8 to 80 nucleons held together by a nuclear force without exchange

N identical fermions move in the three-dimensional continuum at zero total momentum, with H = Σpᵢ²/2m + Σv(rᵢⱼ) over all pairs and v(r) = −57 exp(−0.7r)/r. Units are MeV and fm, with ħ²/m = 41.47. They have four spin–isospin states. Bound the bottom E of the spectrum when these hold 2 + 2 + 2 + 2, 5 + 5 + 4 + 4, 10 + 10 + 10 + 10 or 20 + 20 + 20 + 20 particles.

Bounds are rounded outwards (lower ones down, upper ones up), with each boson energy in the summary rounded up. Gaps come from the printed numbers.

Pairs. At zero total momentum H is the sum over pairs of ap² + v with a = 82.94/N (Hall–Post), so an even pair is above that operator's lowest even level, and an odd pair above its lowest odd one (0 if there is none). Even pairs outnumber odd ones by at most Σ(column − row) over the Young diagram whose columns are the spin populations.
Stars. H is also half the sum, over each choice of a central particle, of the others moving independently around it in ap² + v with a = 41.47/(N − 1) (Lévy-Leblond). They must fill its levels by Pauli's rule. Let Fₙ be the sum of the lowest n states; labels such as 1p count the levels within a partial wave. A spin state with n particles then contributes [(N − n)Fₙ + nFₙ₋₁]/2.
Upper bounds come from determinants of oscillator orbitals, the lowest being exp(−r²/2s), filled in the order x, y, z, xx, xy, xz, yy, …. With Q quanta, their internal kinetic energy is 41.47(Q + (3/2)(N − 1))/2s, and their potential energy is a sum of Talmi integrals Iₖ, the means of v in the densities r²ᵏ exp(−r²/2s). As v is concave in r², any tangent α + λr² lies above it, and that solvable problem bounds E from the same side (envelope theory).

N = 2 + 2 + 2 + 2. At a ≈ 10.37 the even and odd levels are at least −45.09 and 0. The diagram gives 8, so at least 10 of the 28 pairs are odd, and E ≥ 18 × (−45.09) + 10 × 0 ≥ −812. At a ≈ 5.924 the lowest states are at or above −101.21 (1s) and −7.94 (2s), so E ≥ 12 F₂ + 4 F₁ = 12 × (−109.15) + 4 × (−101.21) ≥ −1715. The determinant has Q = 4 and ⟨H⟩ = 300.6575/s + (33/2)I₀ + 7I₁ + (9/2)I₂. At s = 0.451, I₀, I₁, … ≈ −39.28, −19.60, −12.59, so ⟨H⟩ ≈ 667 − 842 and E ≤ −175.

N = 5 + 5 + 4 + 4. At a ≈ 4.608 the even and odd levels are at least −139.6 and −13.8. The diagram gives −7, so at least 80 of the 153 pairs are odd, and E ≥ 73 × (−139.6) + 80 × (−13.8) ≥ −11295. At a ≈ 2.439 the lowest states are at or above −294.8 (1s), −49.8 (2s) and −48.8 (1p ×3), so E ≥ 13 F₅ + 19 F₄ + 4 F₃ = 13 × (−491.0) + 19 × (−442.2) + 4 × (−393.4) ≥ −16359. The determinant has Q = 16 and ⟨H⟩ = 860.5025/s + (3473/64)I₀ + (1073/16)I₁ + (631/32)I₂ + (165/16)I₃ + (105/64)I₄. At s = 0.126, I₀, I₁, … ≈ −95.0480, −54.2962, −38.6659, −30.0753, −24.5546, so ⟨H⟩ ≈ 6829.4 − 9912.0 and E ≤ −3082. The tangent at r = 1.22 has α ≈ −38.33 and λ ≈ 12.39, so E ≤ 153α + 41.5√(1492.92λ) ≤ −220.

N = 10 + 10 + 10 + 10. At a = 2.0735 the even and odd levels are at least −353.4 and −62.7. The diagram gives −120, so at least 450 of the 780 pairs are odd, and E ≥ 330 × (−353.4) + 450 × (−62.7) ≥ −144837. At a ≈ 1.063 the lowest states are at or above −724.8 (1s), −154.1 (2s), −153.6 (1p ×3), −51.3 (3s), −50.9 (2p ×3) and −50.0 (1d ×5), so E ≥ 60 F₁₀ + 20 F₉ = 60 × (−1593.7) + 20 × (−1543.7) ≥ −126496. The determinant has Q = 60 and ⟨H⟩ = (982839/400)/s + (5835/32)I₀ + (2535/8)I₁ + (765/16)I₂ + (1155/8)I₃ + (2835/32)I₄. At s = 0.0465, I₀, I₁, … ≈ −175.39, −106.42, −79.318, −64.089, −54.098, so ⟨H⟩ ≈ 52841 − 83541 and E ≤ −30700. The tangent at r = 0.743 has α ≈ −80.267 and λ ≈ 62.788, so E ≤ 780α + 118.5√(3317.6λ) ≤ −8524.

N = 20 + 20 + 20 + 20. At a ≈ 1.037 the even and odd levels are at least −744.4 and −158.4. The diagram gives −640, so at least 1900 of the 3160 pairs are odd, and E ≥ 1260 × (−744.4) + 1900 × (−158.4) ≥ −1238904. At a ≈ 0.5249 the lowest states are at or above −1507.9 (1s), −348.5 (2s), −348.2 (1p ×3), −135.3 (3s), −135.1 (2p ×3), −134.7 (1d ×5), −62.4 (4s), −62.2 (3p ×3) and −61.8 (2d ×5), so E ≥ 120 F₂₀ + 40 F₁₉ = 120 × (−4487.7) + 40 × (−4425.9) ≥ −715560. The determinant has Q = 180 and ⟨H⟩ = (2475759/400)/s + ⟨V⟩. At s = 0.0216, ⟨H⟩ ≈ 286546.2 − 475385.6 and E ≤ −188839. The tangent at r = 0.552 has α ≈ −118.8044 and λ ≈ 159.6264, so E ≤ 3160α + 298.5√(6635.2λ) ≤ −68220.

Summary. The first bound puts every pair in the even level. The gap is between the best lower bound and the upper one, relative to the size of the lower bound.
N | no Pauli rule | parity | stars | upper bound | gap
2 + 2 + 2 + 2 | −1263 | −812 | −1715 | −175 | 78% (parity)
5 + 5 + 4 + 4 | −21359 | −11295 | −16359 | −3082 | 73% (parity)
10 + 10 + 10 + 10 | −275652 | −144837 | −126496 | −30700 | 76% (stars)
20 + 20 + 20 + 20 | −2352304 | −1238904 | −715560 | −188839 | 74% (stars)
Subtracting the energy of a Gaussian state of as many bosons proves that antisymmetry costs at least −812 + 933 = 121 for N = 8, −11295 + 17276 = 5981 for N = 18, −126496 + 229390 = 102894 for N = 40 and −715560 + 1977751 = 1262191 for N = 80.